Bose–Hubbard model on the stacked triangular lattice at fixed chemical potential: moment bootstrap

Each site of the infinite stacked triangular lattice (triangular layers directly above one another) holds any number of bosons, n = b†b. A site has 6 in-plane bonds and 2 interlayer bonds.
H = −Σ_in-plane (b_i†b_j + h.c.) − ¼ Σ_interlayer (b_i†b_j + h.c.) + 4 Σ n_i(n_i − 1) − 2 Σ n_i.
Bound e, the lowest energy per site over all particle numbers.

Bounds and proved ranges are rounded outwards (lower ends down, upper ends up). Gaps come from the rounded bounds.

For a first lower bound, dropping (b_i − b_j)†(b_i − b_j) ≥ 0 from every bond leaves 4n(n − 1) − (17/2)n on each site. For n = 0, 1, 2, … this convex function starts 0, −17/2, −9, −3/2, 14, so e ≥ −9.

Trial states give the upper bounds −6.047 from a mean-field product with ⟨n⟩ = 1.33 and |⟨b⟩| = 1.09; −6.081 from a product of clusters of 4 sites.

The bootstrap works with the moments of a large periodic lattice's ground state, which stays a ground state when averaged over the space group, complex conjugation and the global phase. Let 1 be a neighbour of site 0 across an in-plane bond and 2 be a neighbour across an interlayer bond, and average over the choices. Then
e = −2⟨n⟩ + 4⟨b†²b²⟩ − 6⟨b₀†b₁⟩ − ½⟨b₀†b₂⟩.
Minimizing this under constraints that the ground state obeys gives a lower bound. For any operators O, the matrix ⟨O†O′⟩ is positive (positivity), and ⟨[H, O]⟩ = 0 (stationarity). As no O can lower the energy, the matrix G(O, O′) = ½⟨O†[H, O′] + O′†[H, O]⟩ is positive too (stability). For example,
G(b, b) = 2⟨n⟩ − 8⟨b†²b²⟩ + 6⟨b₀†b₁⟩ + ½⟨b₀†b₂⟩
G(b†, b†) = −2 + 14⟨n⟩ + 8⟨b†²b²⟩ − 6⟨b₀†b₁⟩ − ½⟨b₀†b₂⟩
G(n, n) = 6⟨b₀†b₁⟩ + ½⟨b₀†b₂⟩
G(b², b²) = −4⟨b†²b²⟩ − 16⟨b†³b³⟩ + 12⟨b₀†²b₀b₁⟩ + ⟨b₀†²b₀b₂⟩
G(b†b², b†b²) = −6⟨b†²b²⟩ − 22⟨b†³b³⟩ − 8⟨b†⁴b⁴⟩ + 12⟨b₀†²b₀b₁⟩ + ⟨b₀†²b₀b₂⟩ + 6⟨b₀†³b₀²b₁⟩ + ½⟨b₀†³b₀²b₂⟩
G(b†², b†²) = 8 + 112⟨n⟩ + 100⟨b†²b²⟩ + 16⟨b†³b³⟩ − 24⟨b₀†b₁⟩ − 2⟨b₀†b₂⟩ − 12⟨b₀†²b₀b₁⟩ − ⟨b₀†²b₀b₂⟩
G(b, b†b²) = −6⟨b†²b²⟩ − 8⟨b†³b³⟩ + 6⟨b₀†²b₀b₁⟩ + ½⟨b₀†²b₀b₂⟩

The first rung is positivity for the operators 1, b₀², b₀³, and b, b† and n on site 0 and its 8 neighbours. Later rungs add stationarity and stability, which grow with the moments in use, and these groups of operators with their adjoints (not counting any that the first rung has):
hops (16 operators): b_i†b_j, n_j on bonds at site 0
cubics (82 operators): b_i, n_i b_i, n_i b_j, b_i†b_j² on the hops' bonds
pairs (33 operators): b_i², b_i b_j there
quartics (49 operators): b_i†²b_i², b_i†²b_i b_j, n_i n_j there
integers: ⟨O†(n₀ − m)(n₀ − m − 1)O′⟩ is positive, for m = 0…3 and O of degree 2 or less
Each dual certificate is checked in interval arithmetic. Its residual is controlled by a priori bounds ⟨b†ᵏbᵏ⟩ ≤ 2.1, 2.2, 2.5, 3.4, … for k = 1, 2, …, which follow from G(bᵏ, bᵏ) ≥ 0.

Each row keeps the earlier constraints. Where there was a choice, the first column shows the gap that each candidate would leave, and the best was taken. Gaps to −6.081 are relative to the size of the best trial state's hopping energy, which is 7.68.
gap if added | added | moments | largest matrix | e ≥ | gap | seconds (other candidates excluded)
– | first rung | 15 | 10 | −9.766 | 48% | 0.03
– | stationarity and stability | 27 | 10 | −9.766 | 48% | 0.03
hops 8.5%, cubics 10%, pairs 48%, quartics 34%, integers 38% | hops | 156 | 26 | −6.736 | 8.5% | 0.1
cubics 5.0%, pairs 5.9%, quartics 4.2%, integers 8.5% | quartics | 386 | 75 | −6.400 | 4.2% | 0.5
cubics 3.6%, pairs 4.2%, integers 4.0% | cubics | 1059 | 75 | −6.360 | 3.6% | 6
pairs 3.6%, integers 3.6% | pairs | 1059 | 75 | −6.360 | 3.6% | 7
– | integers | 1059 | 75 | −6.358 | 3.6% | 8
The last rung has 67 stationarity equations. Its gap is 6.2% without stability, 5.0%* without quartics, 4.9% without hops, 3.9% without cubics and still 3.6% without any one of stationarity, integers or pairs. An asterisk means that the solver stalled short of the optimum, and the entry is the best that was certified with those constraints or some of them.

Some optimal moments of the first and last rungs follow. They are uncertified, and quantities at an optimum use their unrounded values. Extremizing a moment on the last rung, with the energy held below the best trial state's, proves a range for it. A dash marks a first-rung moment that isn't in e, or a range that wasn't calculated.
moment | first rung | last rung | proved range
⟨n⟩ | 1.56 | 1.35 | 1.21 to 1.43
⟨b†²b²⟩ | 0.88 | 1.05 | 0.79 to 1.21
⟨b₀†b₁⟩ | 1.56 | 1.21 | 1.05 to 1.29
⟨b₀†b₂⟩ | 1.562 | 1.187 | –
⟨n₀n₁⟩ | – | 1.733 | –
⟨b†³b³⟩ | – | 0.441 | –
At the last optimum, G(b, b†b²)² ≤ G(b, b) G(b†b², b†b²) reads 1.72² ≤ 2.14 × 3.71. The density is strictly between 1 and 2, which excludes a Mott insulator of integer filling. In all, −6.358 ≤ e ≤ −6.081. Fitted to the last rung's moments, the operator A ≈ b₀ + 0.53n₀b₀ − 0.21 Σ_in-plane b_j + 0.033 Σ_interlayer b_j + 0.02n₀ Σ_in-plane b_j − 0.0057n₀ Σ_interlayer b_j − 0.078 Σ_in-plane n_j b_j + 0.0075 Σ_interlayer n_j b_j has ⟨A†A⟩ = 0.000075 before rounding, against 1.3 for its first term alone, so its square is a nearly tight constraint.

With stationarity, stability, hops, quartics and cubics added, at other chemical potentials:
coefficient of Σ n | e ≥ | trial state's e | ⟨n⟩
2 | −2.05 | −1.84 | 0.64 to 0.89
0 | −3.94 | −3.68 | 0.93 to 1.17
−4 | −9.32 | −9.00 | 1.47 to 1.70
−6 | −12.81 | −12.46 | 1.74 to 1.96